Ising model on the square-octagon lattice, with J₁, J₂, J₄, Y and h

The infinite square-octagon lattice consists of the integer points (x, y) with exactly one coordinate divisible by 3, with metric R² = x² + y². Each site has a spin σ = ±1, and H = Σ J σᵢσⱼ + Σ Y σᵢσⱼσₖσₗ − Σ h σᵢ, counting each pair once, with couplings labelled by symmetry class. Y acts on every image of the square (0,−1), (−1,0), (1,0), (0,1) (1/4 per site).

class | R² | example | pairs per site
1 | 1 | (1,0) to (2,0) | 1/2
2 | 2 | (1,0) to (0,1) | 1
4 | 5 | (2,0) to (0,1) | 2

Bound the ground-state energy per site, E₀, for (J₁, J₂, J₄, Y, h) = (4, 3, 1, 1, 8), (3, 1, 1, 1, 3) and (−20, 11, 2, 5, 26).

With spatial averages M = ⟨σ⟩, C = ⟨σᵢσⱼ⟩ and U = ⟨σᵢσⱼσₖσₗ⟩, the energy per site is E = (1/2)J₁C₁ + J₂C₂ + 2J₄C₄ + (1/4)YU − hM. An inequality that holds in every state of a small cluster can be averaged over all the cluster's symmetry images. That makes it a linear constraint on these moments in any configuration, periodic or not. Below, a, b, c, … are the values on a cluster's sites, in order, and brackets give the classes of their pairs. Each step adds a constraint that the last optimum violates, and minimizes E again. The steps were picked from a wider search, with the final certificate known.

For (4, 3, 1, 1, 8), E = −8M + 2C₁ + 3C₂ + 2C₄ + (1/4)U. Term by term, E ≥ −61/4 at the moments (M, C₁, C₂, C₄, U) = (1, −1, −1, −1, −1).
On the pair a (1,0), b (0,1) [in class 2], L₁ = ⟨(1−a)(1−b)⟩ = 1 − 2M + C₂ ≥ 0. It was −2 at the last optimum; now linear programming gives E ≥ −37/4 at (1, −1, 1, −1, −1).
On (1,0), (2,0) [in class 1], L₂ = ⟨(1−a)(1−b)⟩ = 1 − 2M + C₁ ≥ 0. It was −2; now E ≥ −29/4 at (0, −1, −1, −1, −1).
On the triangle a (1,0), b (2,0), c (0,1) [ab in class 1; ac in 2; bc in 4], ⟨(a+b+c)²⟩ = 3 + 2C₁ + 2C₂ + 2C₄ ≥ 1, as the sum is odd, so L₃ = 1 + C₁ + C₂ + C₄ ≥ 0. It was −2; now E ≥ −25/4 at (1/2, 0, 0, −1, −1).
On (2,0), (0,1) [in class 4], L₄ = ⟨(1−a)(1−b)⟩ = 1 − 2M + C₄ ≥ 0. It was −1; now E ≥ −21/4 at (1/3, −1/3, −1/3, −1/3, −1).
On the square a (0,−1), b (−1,0), c (1,0), d (0,1), add these lines, whose means follow the arrows:
  ab + ac + bd + cd → 4C₂
  2abcd → 2U
Over 2⁴ states the least sum is −2, so L₅ = 1 + 2C₂ + U ≥ 0. It was −2/3; now E ≥ −61/12 at (1/3, −1/3, −1/3, −1/3, −1/3).
On a (0,−1), b (−1,0), c (1,0), d (2,0), e (0,1), add:
  −2(a + c + d + e) → −8M
  2cd → 2C₁
  2(ac + ce) → 4C₂
  2(ad + de) → 4C₄
  ae − bc → 0, in a further class 3, with R² = 4
  abce → U
Over 2⁵ states the least sum is −5, so L₆ = 5 − 8M + 2C₁ + 4C₂ + 4C₄ + U ≥ 0. It was −4/3; now E ≥ −19/4 at (1/3, −1/3, −1/3, −1/3, 1).
On a (1,0), b (2,0), c (0,1), d (3,1), e (0,2), f (1,3), add:
  −(d + f) − 2(a + b + c + e) → −10M
  ab + ce → 2C₁
  ac + bd + ef → 3C₂
  ad + ae + bc + cf → 4C₄
  be − df → 0, in a further class 5, with R² = 8
Over 2⁶ states the least sum is −5, so L₇ = 5 − 10M + 2C₁ + 3C₂ + 4C₄ ≥ 0. It was −4/3; now E ≥ −9/2 at (1/4, −1/2, −1/2, 0, 0).
The certificate is E + 9/2 = (19/16)L₁ + (7/8)L₂ + (1/4)L₃ + (1/4)L₆ + (3/16)L₇, in which no term is negative. From above, a search of periodic cells suggests σ = −1 only where 2x + 3y ≡ 0, 2 mod 6 (8-site cell). Per cell 3 of 4, 6 of 8 and 8 of 16 pairs are antiparallel, which matches the optimum, so E₀ = −9/2.
Relative to the ordering energy (a uniformly random configuration’s energy minus this one’s), 9/2, the gap went 239%, 106%, 61%, 39%, 17%, 13%, 5.6%, 0, and dropping one constraint reopens it to 20% (L₁), 17% (L₂), 5.6% (L₃) or 5.6% (L₇). Dropping just L₆ costs nothing. For general couplings the multipliers are (14J₂ + h − J₁ − 24J₄ − 3Y)/16 on L₁, (3J₁ − 2J₂ − 8J₄ + Y + h)/8 on L₂, (J₁ + 2J₂ − Y − h)/4 on L₃, Y/4 on L₆ and (8J₄ + h − J₁ − 2J₂ − 3Y)/16 on L₇. Varying h alone, the proof holds for 5 ≤ h ≤ 9. Above 9 the structure is beaten by σ = −1 only where y ≡ 1 mod 3 (4-site cell), with moments (1/2, 0, 0, 0, −1).

For (3, 1, 1, 1, 3), E = −3M + (3/2)C₁ + C₂ + 2C₄ + (1/4)U. With L₁ to L₇, E ≥ −11/4 at (1/6, −2/3, 1/3, −2/3, −1).
On the sites of L₆, add:
  −2(a + b + c + e) − 4d → −12M
  4cd → 4C₁
  2(ac + ce) → 4C₂
  4(ad + de) → 8C₄
  ae − bc → 0, in class 3
  3abce → 3U
Over 2⁵ states the least sum is −9, so L₈ = 9 − 12M + 4C₁ + 4C₂ + 8C₄ + 3U ≥ 0. It was −8/3; now E ≥ −31/12 at (0, −1, 1, −1, −1/3).
On the sites of L₅, add:
  −(ab + ac + bd + cd) → −4C₂
  2abcd → 2U
Over 2⁴ states the least sum is −2, so L₉ = 1 − 2C₂ + U ≥ 0. It was −4/3; now E ≥ −71/28 at (1/7, −5/7, 3/7, −5/7, −1/7).
On the sites of L₇, add:
  −(d + f) − 3(b + e) − 4(a + c) → −16M
  3(ab + ce) → 6C₁
  4ac + bd + ef → 6C₂
  3(ae + bc) + 2(ad + cf) → 10C₄
  2be − 2df → 0, in class 5
Over 2⁶ states the least sum is −10, so L₁₀ = 5 − 8M + 3C₁ + 3C₂ + 5C₄ ≥ 0. It was −4/7; now E ≥ −19/8 at (1/8, −3/4, 1/4, −1/2, −1/2).
The certificate is E + 19/8 = (3/16)L₂ + (11/32)L₃ + (1/32)L₈ + (5/32)L₉ + (9/32)L₁₀. Take σ = −1 only where 6x + y ≡ 0, 2, 3, 5, 10 mod 12 (16-site cell). Per cell 7 of 8, 6 of 16 and 24 of 32 pairs are antiparallel, which matches the optimum, so E₀ = −19/8.
Relative to the ordering energy, 19/8, the gap went 16%, 8.8%, 6.8%, 0, and dropping one constraint reopens it to 3.2% (L₂), 6.2% (L₃), 1.8% (L₈), 8.8% (L₉) or 6.8% (L₁₀). The simpler choice of σ = −1 only where x + y ≡ 0 mod 2 (8-site cell) has moments (0, −1, 1, −1, 1), so the certificate's nonzero term is L₈ = 4, and it lies (1/32)·4 = 1/8 above the lower bound.

For (−20, 11, 2, 5, 26), E = −26M − 10C₁ + 11C₂ + 4C₄ + (5/4)U. With L₁ to L₁₀, E ≥ −97/4 at (1/2, 1, 0, 0, −1).
The certificate is E + 97/4 = 9L₁ + 4L₄ + L₅ + 10(1 − C₁) + (1/4)(1 + U). Take σ = −1 only where 3x + y ≡ 1, 2 mod 6 (8-site cell). Per cell 0 of 4, 4 of 8 and 8 of 16 pairs are antiparallel, which matches the optimum, so E₀ = −97/4.
Relative to the ordering energy, 97/4, dropping one constraint reopens the gap to 51% (L₁), 8.2% (L₄) or 4.1% (L₅). For general couplings the multipliers are (h − 4J₄)/2 on L₁, 2J₄ on L₄, (2J₂ + 4J₄ − h)/4 on L₅, −J₁/2 on (1 − C₁) and (Y + h − 2J₂ − 4J₄)/4 on (1 + U). Varying h alone, the proof holds for 25 ≤ h ≤ 30. Below 25 the structure is beaten by σ = −1 only where x ≡ 0 mod 3 (4-site cell), with moments (0, 1, −1, −1, 1).

The searches whose results were kept took 0.5 s.